A one-dimensional mixture of three Bose gases and one Fermi gas with contact repulsion

Spinless particles fill an infinite line, with ħ = 1, total density 1 and pair potentials λc δ(x − x′). We bound the ground-state energy per particle, E, at λ = 0.02, 0.1, 0.5 and 5.

Species | Density | Mass | c with A | c with B | c with C | c with D
A (boson) | 0.4 | 1 | 3 | 3 | 2 | 1
B (boson) | 0.3 | 2 | 3 | 4 | 3 | 1
C (boson) | 0.2 | 1 | 2 | 3 | 5 | 1
D (fermion) | 0.1 | 4 | 1 | 1 | 1 | –

Bounds on E and e(γ) are rounded outwards (lower ones down, upper ones up). Gaps come from the printed numbers.

A Lieb–Liniger gas of density n, inverse mass μ and coupling g has the energy density μn³e(γ)/2, with γ = g/(μn). Here e rises from γ at weak coupling to π²/3, and is enclosed from its integral equation, at the unrounded γ. The lowest state of any symmetry is bosonic, so this is a lower bound for any set of species that share μ and g. Split H into such pieces, where the μ's of those that hold a species add to at most its 1/mass, and the g's of those that hold a pair to at most its λc. The pieces' energies add to a lower bound. Like fermions never meet, so their coupling counts as ∞.

λ | Piece | n | μ | g | γ | e(γ) ≥ | Energy
0.02 | ABCD | 1 | 0.13 | 0.02 | 0.154 | 0.1297 | 0.008431
0.02 | ABC | 0.9 | 0.16 | 0.02 | 0.139 | 0.1181 | 0.006888
0.02 | AB | 0.7 | 0.12 | 0.02 | 0.238 | 0.1924 | 0.003960
0.02 | BC | 0.5 | 0.083 | 0.02 | 0.482 | 0.3548 | 0.001841
0.02 | C | 0.2 | 0.627 | 0.04 | 0.319 | 0.2490 | 0.000624
0.02 | D | 0.1 | 0.12 | ∞ | ∞ | 3.289 | 0.000197
So E ≥ 0.02194.
0.1 | ABCD | 1 | 0.17 | 0.1 | 0.588 | 0.4189 | 0.03561
0.1 | ABC | 0.9 | 0.15 | 0.1 | 0.741 | 0.5051 | 0.02762
0.1 | AB | 0.7 | 0.11 | 0.1 | 1.30 | 0.7772 | 0.01466
0.1 | BC | 0.5 | 0.065 | 0.1 | 3.08 | 1.372 | 0.00557
0.1 | C | 0.2 | 0.615 | 0.2 | 1.63 | 0.9125 | 0.00224
0.1 | D | 0.1 | 0.08 | ∞ | ∞ | 3.289 | 0.00013
So E ≥ 0.0858.
0.5 | ABCD | 1 | 0.23 | 0.5 | 2.17 | 1.109 | 0.1275
0.5 | ABC | 0.9 | 0.21 | 0.5 | 2.65 | 1.254 | 0.0960
0.5 | AB | 0.7 | 0.06 | 0.25 | 5.95 | 1.912 | 0.0197
0.5 | A | 0.4 | 0.5 | 0.25 | 1.25 | 0.7557 | 0.0121
0.5 | C | 0.2 | 0.56 | 1.5 | 13.4 | 2.504 | 0.0056
0.5 | D | 0.1 | 0.02 | ∞ | ∞ | 3.289 | 0.00003
So E ≥ 0.260. Unused coupling: AB 0.25, BB 0.75, BC 0.5.
5 | ABCD | 1 | 0.25 | 4.2 | 16.8 | 2.635 | 0.3294
5 | ABC | 0.9 | 0.25 | 3.3 | 14.7 | 2.558 | 0.2331
5 | AC | 0.6 | 0.5 | 2.42 | 8.07 | 2.152 | 0.1162
So E ≥ 0.678. Unused coupling: AA 5.08, AB 7.5, AC 0.08, AD 0.8, BB 12.5, BC 7.5, BD 0.8, CC 15.08, CD 0.8.

From above, a group of species shares one Lieb–Liniger wavefunction, with μ averaged over its particles and g over its pairs. Groups that overlap are independent, and add the mean field λc n n′ for each two of their species. Separate domains divide the line; n is then the density inside one, and its energy is weighted by its share.

λ | Group | Domain (share) | n | μ | g | γ | e(γ) ≤ | Energy
0.02 | ABC | 1 (1) | 0.9 | 5/6 | 122/2025 | 0.0803 | 0.07109 | 0.021594
0.02 | D | 1 (1) | 0.1 | 0.25 | ∞ | ∞ | 3.290 | 0.000411
Mean field adds 0.001800, so E ≤ 0.02381.
0.1 | ABC | 1 (1) | 0.9 | 5/6 | 122/405 | 0.402 | 0.3041 | 0.09237
0.1 | D | 1 (1) | 0.1 | 0.25 | ∞ | ∞ | 3.290 | 0.00041
Mean field adds 0.00900, so E ≤ 0.1018.
0.5 | AC | 1 (0.63) | 20/21 | 1 | 25/18 | 1.46 | 0.8452 | 0.2300
0.5 | B | 2 (0.37) | 30/37 | 0.5 | 2 | 4.93 | 1.758 | 0.0867
0.5 | D | 2 (0.37) | 10/37 | 0.25 | ∞ | ∞ | 3.290 | 0.0030
Mean field adds 0.0405, so E ≤ 0.361.
5 | AC | 1 (0.65) | 12/13 | 1 | 125/9 | 15.0 | 2.574 | 0.6580
5 | B | 2 (0.27) | 10/9 | 0.5 | 20 | 36.0 | 2.954 | 0.2735
5 | D | 3 (0.08) | 1.25 | 0.25 | ∞ | ∞ | 3.290 | 0.0643
So E ≤ 0.996.

Method | λ = 0.02 | λ = 0.1 | λ = 0.5 | λ = 5
E ≥, pieces of one species (0.03 s per λ) | 0.00853 | 0.0300 | 0.076 | 0.129
E ≥, pieces of up to two species (0.1 s) | 0.01651 | 0.0632 | 0.185 | 0.404
E ≥, pieces of up to three species (0.2 s) | 0.02179 | 0.0850 | 0.249 | 0.630
E ≥, pieces of up to four species (0.2 s) | 0.02194 | 0.0858 | 0.260 | 0.678
E ≤, all independent | 0.02435 | 0.1091 | 0.472 | 4.080
E ≤, one group | 1.27483 | 1.2749 | 1.275 | 1.275
E ≤, all apart | 0.04219 | 0.1493 | 0.450 | 1.027
E ≤, best grouping | 0.02381 | 0.1018 | 0.361 | 0.996
best gap/upper bound | 7.9% | 16% | 28% | 32%